Band minimum with Rashba spin–orbit coupling and a Zeeman term, in an oblique lattice with plane group p2

A spin-½ particle in the infinite plane has H = p² + p₁σy − p₂σx + 0.1 σz + V, where p₁ and p₂ are the components of −i∇ along ∇x and across it (on the side of ∇y), and

V = 0.2 C₁ + 0.2 C₂
C₁ = cos x
C₂ = cos y

The coordinates are the phases bᵢ·r of the cell's reciprocal basis, so ∇² = ∂x² + 0.5∂x∂y + 2∂y², with energies in units of ħ²b₁²/2m. Reciprocal vectors G = (h, j) have integer entries, and |G|² = h² + 0.5hj + 2j². Bound its least energy E₁ over all Bloch vectors. Γ is the point k = 0.

Bounds are rounded outwards (lower ones down, upper ones up), and squared distances are rounded up. Percentages come from the printed numbers.

Term by term, V ≥ v = −(0.2×1 + 0.2×1) = −0.4. First bound E₀, the least energy of p² + V, whose eigenfunction is positive and so fully symmetric.

function | t = p² | mean square
f₁ = 1 | 0 | 1
f₂ = cos x | 1 | 1/2
f₃ = cos y | 2 | 1/2
f₄ = cos(x − y) | 2.5 | 1/2
f₅ = cos(x + y) | 3.5 | 1/2
f₆ = cos 2x | 4 | 1/2

C₁f₁ = f₂
C₂f₁ = f₃
Vf₁ = 0.2 f₂ + 0.2 f₃
C₁f₂ = (1/2) f₁ + (1/2) f₆
C₂f₂ = (1/2) f₄ + (1/2) f₅
Vf₂ = 0.1 f₁ + 0.1 f₄ + 0.1 f₅ + 0.1 f₆

Orthogonal to f₁ and f₂, p² + V ≥ t + v ≥ 2 − 0.4 = 1.6. So E = −0.032 is a lower bound if the Schur complement of p² + V − E on f₁ and f₂ is nonnegative. Each other function lowers that by at most the product of its couplings over t + v − E, which leaves [[a, b], [b, c]], with
a = 0.032 − 0.02/1.632 ≥ 0.0197
c = 0.516 − 0.005/2.132 − 0.005/3.132 − 0.005/3.632 ≥ 0.5106
b = 0.1
As a > 0 and ac ≥ b², E₀ ≥ −0.032. From above, f₁ + u f₂ has energy (0.2 u + 0.5 u²)/(1 + 0.5 u²), and u = −0.2 gives E₀ ≤ −0.019. More functions give −0.0297 ≤ E₀ ≤ −0.0296.

Without V the least energy is min [p² − √(p² + 0.01)] = −0.26, so E₁ ≥ −0.660. Multiplying the minimizing spinor plane wave by that eigenfunction gives E₁ ≤ E₀ − 0.26 ≤ −0.289. Completing squares, H = (p₁ + 0.5σy)² + (p₂ − 0.5σx)² − 0.5 + 0.1σz + V. A gauge field, even a matrix one, can't bring the kinetic energy below that of the spinor's modulus, so this diamagnetic inequality gives E₁ ≥ E₀ − 0.5 − 0.1 ≥ −0.630. Or give a share s of p² to the spin terms and the rest to V, and add the two parts' least energies. These rows include the best of s = 0.1, 0.2, …, 0.9:

s | spin part ≥ | lattice part ≥ | E₁ ≥
0.6 | −0.423 | −0.070 | −0.493
0.8 | −0.321 | −0.122 | −0.443

V's symmetries, with the spin turned to match, leave 1/2 of the zone, a polygon with corners (4/31, −16/31), (−4/31, 16/31), (19/31, −14/31), (12/31, 14/31) and (12/31, −17/31). Keep 78 spinor waves, and use H ≥ p² − |p| − 0.5 on the rest, with |p| ≥ |G| − max |k|, in a Schur complement at energy 0.7, to get a lower matrix. Cut the domain into cells, and let μ be the lower matrix's least eigenvalue at k, which is at most the lowest band there. For any point c, μ − |k − c|² is concave in k, so its least value at the corners bounds the whole cell. With rounded entries, eight triangles give E₁ ≥ −0.409:

corners | μ there | c | squared distance to c | least difference
(0, 0), (−4/31, 16/31), (12/31, 14/31) | −0.189, −0.276, −0.276 | (0.13, 0.3) | 0.217, 0.133, 0.132 | −0.409
(4/31, −16/31), (0, 0), (8/31, −1/31) | −0.276, −0.189, −0.268 | (0.19, −0.28) | 0.123, 0.167, 0.136 | −0.404
(4/31, −16/31), (19/31, −14/31), (6/31, −17/62) | −0.276, −0.276, −0.308 | (0.33, −0.41) | 0.074, 0.078, 0.047 | −0.355
(4/31, −16/31), (19/31, −14/31), (12/31, −17/31) | −0.276, −0.276, −0.276 | (0.37, −0.48) | 0.066, 0.065, 0.010 | −0.342
(6/31, −17/62), (19/31, −14/31), (8/31, −1/31) | −0.308, −0.276, −0.268 | (0.44, −0.25) | 0.065, 0.094, 0.109 | −0.377
(8/31, −1/31), (0, 0), (12/31, 14/31) | −0.268, −0.189, −0.276 | (0.29, 0.22) | 0.133, 0.213, 0.128 | −0.404
(8/31, −1/31), (1/2, 0), (12/31, 14/31) | −0.268, −0.313, −0.276 | (0.36, 0.2) | 0.131, 0.086, 0.131 | −0.407
(8/31, −1/31), (19/31, −14/31), (1/2, 0) | −0.268, −0.276, −0.313 | (0.55, −0.2) | 0.118, 0.123, 0.078 | −0.399

Ritz's value at about (0.551, −0.219), found by the bisection below, gives E₁ ≤ −0.333083. The slack is the distance to the best upper bound, as a share of E₀ − E₁ ≈ 0.303. Now bisect the worst cell repeatedly, each half keeping its parent's bound if that is better. Here the corner values and distances aren't rounded.

method | E₁ ≥ | slack | time
diamagnetic | −0.630 | 98% | –
sharing, s = 0.8 | −0.443 | 36% | –
three triangles | −0.809 | 157% | 18 ms
eight triangles | −0.407 | 24% | 55 ms
30 triangles | −0.346 | 4.3% | 0.2 s
120 triangles | −0.333089 | 0.0020% | 1.1 s

So −0.333089 ≤ E₁ ≤ −0.333083. At Γ the band is at least −0.189, so the minimum isn't there. The spin terms gain between 1.16 and 1.17 times what they do without V. At other couplings:

spin–orbit terms times | E₀ − E₁ | without V | a near-best k
0.5 | [0.108, 0.109] | 0.103 | (−0.02, 0.10)
1 | [0.303, 0.304] | 0.260 | (0.55, −0.22)
1.5 | [0.650, 0.651] | 0.567 | (0.57, −0.44)